A one-dimensional cluster A₂BC with contact forces

The real line holds two bosons A of mass 1, one particle B of mass 5 and a fixed centre C. H = Σpᵢ²/2mᵢ + Σgᵢⱼδ(xᵢ − xⱼ) over six pairs (ħ = 1), where g(AA) = −3, g(AB) = −2, g(AC) = 1 and g(BC) = −2. Is A₂BC stable, and where is the bottom E of its spectrum?

Decimal bounds, including those on the margin of stability, are rounded outwards (lower ones down, upper ones up). Percentages come from the printed bounds.

A pair of reduced mass μ has the cusp exp(−κ|x|), with κ = −μg: κ(AA) = 3 × 1/2 = 3/2, κ(AB) = 2 × 5/6 = 5/3, κ(AC) = −1 × 1 = −1 and κ(BC) = 2 × 5 = 10. So A₂ is bound at −½ × 3/2 × 3 = −9/4, AB is bound at −½ × 5/3 × 2 = −5/3 and BC is bound at −½ × 10 × 2 = −10.

Share each particle's kinetic energy equally among its attractive pairs (two for A, three for B), which then have reduced masses μ(AA) = 1, μ(AB) = 30/17 and μ(BC) = 15. Dropping the AC repulsion leaves E ≥ −Σμg²/2 = −1413/34 ≥ −41.5589.

Barta: E is at least the least Hψ/ψ of any positive ψ. The product ψ of the six cusps cancels every δ, and decays in each gap at the rate a = Σκ of the pairs spanning it. With vᵢ = −∂ᵢ ln ψ/mᵢ, the six orderings up to reflection have
ordering | a | v | Hψ/ψ = −Σ½mv² | probability
AABC | 13/6, 4/3, 8 | −13/6, 5/6, −4/3, 0 | −169/72 − 25/72 − 40/9 = −257/36 | 0.4550
AACB | 13/6, 4/3, 40/3 | −13/6, 5/6, 0, 8/3 | −169/72 − 25/72 − 160/9 = −737/36 | 0.2730
ABAC | 13/6, 73/6, 8 | −13/6, −2, 25/6, 0 | −169/72 − 10 − 625/72 = −757/36 | 0.0499
ABCA | 13/6, 73/6, 13/6 | −13/6, −2, 0, 13/6 | −169/72 − 10 − 169/72 = −529/36 | 0.1841
ACAB | 13/6, 73/6, 40/3 | −13/6, 0, −7/6, 8/3 | −169/72 − 49/72 − 160/9 = −749/36 | 0.0299
BAAC | 40/3, 73/6, 8 | −8/3, 7/6, 25/6, 0 | −160/9 − 49/72 − 625/72 = −977/36 | 0.0081
The least value, in BAAC, proves E ≥ −977/36 ≥ −27.1389. The probabilities go as 1/Πa, and averaging with their unrounded values gives E ≤ −13.4334.

The v need not be a gradient. Squaring ∂ᵢ + mᵢvᵢ proves E ≥ −max Σ½mv² whenever the separation speeds of two neighbours, before and after their exchange, add up to at least −2g: 6 for AA, 4 for AB, −2 for AC and 4 for BC. The centre C keeps v = 0. The optimum rounds to this, with v reversed and negated in mirror images.
ordering | v | Σ½mv²
AABC | −3.6, −0.6, −1.82, 0 | 14.941
AACB | −2.42, 0.58, 0, 2.18 | 14.9774
ABAC | −2.57, −1.18, 4.04, 0 | 14.94425
ABCA | −2.4, −2, 0, 2.04 | 14.9608
ACAB | −2.01, 0, −1.42, 2.18 | 14.90925
BAAC | −1.6, 1.01, 4.01, 0 | 14.9501
In AACB, for instance, AA has 2 × 3 = 6, AC has −0.58 − 1.42 = −2 with ACAB and CB has 2.18 + 1.82 = 4 with AABC. Hence E ≥ −14.9774.

For an upper bound, let the rate in a gap depend freely on the two groups that it separates: a = 2.5 for A–ABC, 12.1 for B–A₂C, 9.9 for C–A₂B, 2.4 for A₂–BC and 12.3 for AB–AC.
ordering | probability | v | Σ½mv² | contacts Σga
AABC | 0.3349 | −2.5, 0.1, −1.5, 0 | 8.755 | −7.5 − 4.8 − 19.8 = −32.1
AACB | 0.2740 | −2.5, 0.1, 0, 2.42 | 17.77 | −7.5 + 2.4 − 24.2 = −29.3
ABAC | 0.0653 | −2.5, −1.96, 2.4, 0 | 15.61 | −5 − 24.6 + 9.9 = −19.7
ABCA | 0.2588 | −2.5, −1.96, 0, 2.5 | 15.85 | −5 − 24.6 + 2.5 = −27.1
ACAB | 0.0535 | −2.5, 0, 0.2, 2.42 | 17.79 | 2.5 + 12.3 − 24.2 = −9.4
BAAC | 0.0135 | −2.42, −0.2, 2.4, 0 | 17.54 | −24.2 − 36.9 + 9.9 = −51.2
The unrounded entries give E ≤ −14.1609, and sums of 3, 8 and 24 such functions, with identical particles told apart and then symmetrized, give −14.3119, −14.4232 and −14.4807 (0.87 s).

Against E ≤ −14.4807, relative gaps are 187% for shared kinetic energy, 87% for Barta and 3.3% for the unrounded v, whose bound is −14.9557 (10 ms). Dropping the AC repulsion lowers that to −18.348. Uncertified, the optimum's multipliers (and the trial state) give probability 0.257 (0.292) to ABCA, 0.292 (0.284) to AACB and 0.239 (0.284) to AABC, the trial state's three likeliest orderings, while ⟨δ⟩ is 1.83 (1.73) for AA, 1.92 (1.71) for AB, 1.17 (1.40) for AC and 9.54 (9.83) for BC.

The same bound on the fragments gives thresholds of −49/4 for A₂ + BC, at least −10.7315 for A + ABC, at least −7.6147 for C + A₂B, at least −2.2501 for B + A₂C and −5/3 for AB + AC. So A₂BC is stable, by at least 2.2307 and at most 2.7057, against A₂ + BC.